Sharing out the kinetic energy in Li₄H₅¹⁶⁺ as a centred tetrahedron with a larger concentric tetrahedron

Nucleus 1 (charge 1) is at the origin; nuclei 2–5 (charge 3) are 0.48 from the origin along (1,1,1), (1,−1,−1), (−1,1,−1) and (−1,−1,1); nuclei 6–9 (charge 1) are 0.96 from the origin along (1,1,1), (1,−1,−1), (−1,1,−1) and (−1,−1,1). They are held fixed. An electron in ℝ³, at distances r₁, …, r₉ from them, has H = −½Δ − 1/r₁ − 3/r₂ − 3/r₃ − 3/r₄ − 3/r₅ − 1/r₆ − 1/r₇ − 1/r₈ − 1/r₉ in atomic units. How well do fragments of fewer than 9 nuclei bound its ground energy E from below?

Bounds are rounded outwards (lower ones down, upper ones up). Gaps, and the percentages of them closed, come from the printed bounds.

The point group Td makes the sites within {2–5} and {6–9} equivalent. The distances are
site | to 1 | to 2–5 | to 6–9
1 | – | 0.48 (×4) | 0.96 (×4)
2 | 0.48 | 0.784 (×3) | 0.48, 1.21 (×3)
6 | 0.96 | 0.48, 1.21 (×3) | 1.57 (×3)

If H is an average of Hamiltonians with charges on fewer sites, E is at least the average of their ground energies, since H's ground state is a trial state for each of these fragments. If each fragment's weight is shared among its images under Td, it's enough to match the total charges 1 on {1}, 12 on {2–5} and 4 on {6–9}. Single atoms do best with charge 17 each and the weights 1/17, 12/17 and 4/17, which gives E ≥ −144.5. For more sites, a search with linear programs picks weights, and charges in steps of 1. Beyond pairs it skips some sets of sites, favouring the most spread out. Pairs are certified in spheroidal coordinates, larger fragments by Birman–Schwinger.

With nearest-neighbour pairs:
−½Δ − 5/r₁ − 12/r₂ (sites 0.48 apart) ≥ −82.48, weight 1/5
−½Δ − 12/r₂ − 5/r₆ (sites 0.48 apart) ≥ −82.48, weight 4/5
The charges add up: (1/5)(5) = 1 on {1}; (1/5)(12) + (4/5)(12) = 12 on {2–5}; (4/5)(5) = 4 on {6–9}. So E ≥ −(1/5)(82.48) − (4/5)(82.48) ≥ −82.48.

With all pairs:
−½Δ − 8/r₁ − 8/r₆ (sites 0.96 apart) ≥ −40.55, weight 1/8
−½Δ − 9/r₂ − 9/r₃ (sites 0.784 apart) ≥ −52.42, weight 1/2
−½Δ − 8/r₂ − 8/r₇ (sites 1.21 apart) ≥ −38.67, weight 3/8
The charges add up: (1/8)(8) = 1 on {1}; (1/2)(18) + (3/8)(8) = 12 on {2–5}; (1/8)(8) + (3/8)(8) = 4 on {6–9}. So E ≥ −(1/8)(40.55) − (1/2)(52.42) − (3/8)(38.67) ≥ −45.78.

With triples:
−½Δ − 5/r₁ − 5/r₆ − 5/r₇ (sites 0.96, 0.96, 1.57 apart) ≥ −23.34, weight 2/15
−½Δ − 6/r₁ − 6/r₆ − 6/r₇ ≥ −30.82, weight 1/18
−½Δ − 6/r₂ − 6/r₃ − 6/r₄ (sites 0.784, 0.784, 0.784 apart) ≥ −35.71, weight 11/18
−½Δ − 5/r₂ − 5/r₇ − 5/r₈ (sites 1.21, 1.21, 1.57 apart) ≥ −21.08, weight 1/5
The charges add up: (2/15)(5) + (1/18)(6) = 1 on {1}; (11/18)(18) + (1/5)(5) = 12 on {2–5}; (2/15)(10) + (1/18)(12) + (1/5)(10) = 4 on {6–9}. So E ≥ −(2/15)(23.34) − (1/18)(30.82) − (11/18)(35.71) − (1/5)(21.08) ≥ −30.87.

With quadruples:
−½Δ − 4/r₁ − 2/r₂ − 1/r₆ − 1/r₇ (sites 0.48, 0.96, 0.96, 0.48, 1.21, 1.57 apart) ≥ −14.50, weight 2/13
−½Δ − 5/r₁ − 2/r₂ − 1/r₆ − 1/r₇ ≥ −18.96, weight 1/13
−½Δ − 5/r₂ − 5/r₃ − 5/r₄ − 4/r₉ (sites 0.784, 0.784, 1.21, 0.784, 1.21, 1.21 apart) ≥ −31.28, weight 4/13
−½Δ − 5/r₂ − 5/r₃ − 5/r₄ − 5/r₉ ≥ −32.16, weight 6/13
The charges add up: (2/13)(4) + (1/13)(5) = 1 on {1}; (2/13)(2) + (1/13)(2) + (4/13)(15) + (6/13)(15) = 12 on {2–5}; (2/13)(2) + (1/13)(2) + (4/13)(4) + (6/13)(5) = 4 on {6–9}. So E ≥ −(2/13)(14.50) − (1/13)(18.96) − (4/13)(31.28) − (6/13)(32.16) ≥ −28.16.

All 9 nuclei together, with 19 Sturmian shells each, give −25.777 ≤ E ≤ −25.765 in 2.6 s. Gaps are measured from −25.765.
fragments | site sets tried | lower | gap/(−E) | previous gap closed | added time
atoms | 3 | −144.5 | 461% | – | –
nearest-neighbour pairs | 2 | −82.48 | 220% | 52% | 0.4 s
all pairs | 6 | −45.78 | 78% | 65% | 1.0 s
triples | 9 | −30.87 | 20% | 74% | 11 s
quadruples | 9 | −28.16 | 9.3% | 53% | 26 s

By weight, the chosen pairs are 0.966 apart, against 1.01 over all 36 pairs. Searching again without one pair and its equivalents takes −45.78 to −77.41 for {2,3}, −46.65 for {1,6} and −46.28 for {2,7}. The pair bound lets each fragment choose its own state, with these uncertified moments:
state | ⟨−½Δ⟩ | ⟨1/r⟩ at 1 | ⟨1/r⟩ at 2–5 | ⟨1/r⟩ at 6–9
{1,6}, charges 8, 8 | 30.9 | 4.47 | – | 4.47
{2,3}, charges 9, 9 | 38.6 | – | 5.05 | –
{2,7}, charges 8, 8 | 31.7 | – | 4.40 | 4.40
all 9 | 5.8 | 2.92 | 2.03 | 1.06
On average they pay 35.1 of kinetic energy for 80.9 of attraction, where the real state pays 5.8 for 31.6.